A strict-correlation bound on the ground state of two electrons hopping on 6 sites of a kagome lattice

A finite lattice model has two spin-polarized electrons, at most one per site. Along two unit vectors at 60°, the sites are A (1,0), B (1,1), C (2,1), D (1,2), E (0,3), F (1,3):

  A
   B C
    D
   E F

The Coulomb pair energy 36/r is rounded to w = 36, 21, 18, 14, 12 at squared distances r² = 1, 3, 4, 7, 9. A trap 11r² around D gives the rounded site energies v = A 44, B 11, C 11, D 0, E 11, F 11. With n_i counting the particles on site i, the Hamiltonian is Ĥ = T + Σ v_i n_i + W, where W is the total repulsion and T hops with amplitude −t = −10 along the bonds AB, BC, BD, CD, DE, DF, EF. E₀ is its lowest eigenvalue.

Bounds are rounded outwards (lower ones down, upper ones up). Gaps come from the printed numbers.

The pair energies are
   B  C  D  E  F
A 36 21 18 14 12
B    36 36 21 18
C       36 18 21
D          36 36
E             36

Upper bounds. Without hopping, a best configuration (list of occupied sites) is BF, with repulsion 18 and site energy 22, so E₀ ≤ 40. A trial vector from diagonalizing 15 states gives E₀ ≤ 6.635, with ⟨n⟩ = A 0.03, B 0.46, C 0.37, D 0.31, E 0.41, F 0.42. Gaps are relative to the 33.365 that hopping gains.

Lower bounds. For any potential u, Ĥ = (T + Σ (v_i + u_i) n_i) + (W − Σ u_i n_i). The first part describes free fermions, and is at least the sum of its lowest filled levels, which are rounded down here. The second is classical, and is at least its minimum over the 15 configurations.
1. Take u = 0. The filled levels sum to −19.707 + 0.392 = −19.315. The classical minimum is 12, at AF. So E₀ ≥ −7.315 (gap 42%).
2. Take u = −v, which leaves bare hopping. The filled levels sum to −26.287 − 12.298 = −38.585. The classical minimum is 18 + 22 = 40, at BF (tied with CE). So E₀ ≥ 1.415 (gap 16%).
3. Take the mean field of the trial occupations, Σ_{j≠i} w_ij ⟨n_j⟩, rounded and shifted: u = (0, 1, 4, 19, 2, 1). The filled levels sum to −10.917 + 2.217 = −8.700. The classical minimum is 18 − 19 = −1, at AD. So E₀ ≥ −9.700 (gap 49%).
4. Maximize over u, which is Kohn–Sham theory with the strictly correlated functional, and round: u = (0, 18, 18, 36, 18, 18). The filled levels sum to 5.275 + 17.992 = 23.267. The classical minimum is 18 − 36 = −18, at AD (tied with BD, BF, CD, CE, DE and DF). So E₀ ≥ 5.267 (gap 4.1%).

Before u is rounded, mixtures of the free ground states and of the classical minima share one density, A 0.05, B 0.47, C 0.35, D 0.30, E 0.42, F 0.42 (uncertified; rounding makes them total 2.01). The determinant of the filled levels is itself a trial state, with energy at most 6.9. The gap of 1.368 has two sources: the trial vector lies 0.143 above step 4's sum of levels and 1.225 above its classical minimum. Eight of the vector's likeliest configurations are
configuration | repulsion W | Σu | W − Σu above its minimum | probability
BF | 18 | 36 | 0 | 0.194
BE | 21 | 36 | 3 | 0.172
CE | 18 | 36 | 0 | 0.157
CF | 21 | 36 | 3 | 0.142
BD | 36 | 54 | 0 | 0.092
DF | 36 | 54 | 0 | 0.072
DE | 36 | 54 | 0 | 0.071
CD | 36 | 54 | 0 | 0.070

Changing the hopping, with u optimized anew and each gap relative to that hopping's gain:
t | E₀ ≥, with u = 0 | E₀ ≥, best u | E₀ ≤ | gap
1 | 21.6 | 37.49 | 38.50 | 67%
2 | 19.4 | 34.37 | 35.51 | 25%
8 | −0.2 | 12.75 | 14.06 | 5.1%
10 | −7.4 | 5.267 | 6.635 | 4.1%
20 | −44.4 | −32.70 | −31.03 | 2.4%
80 | −273.6 | −263.48 | −261.15 | 0.77%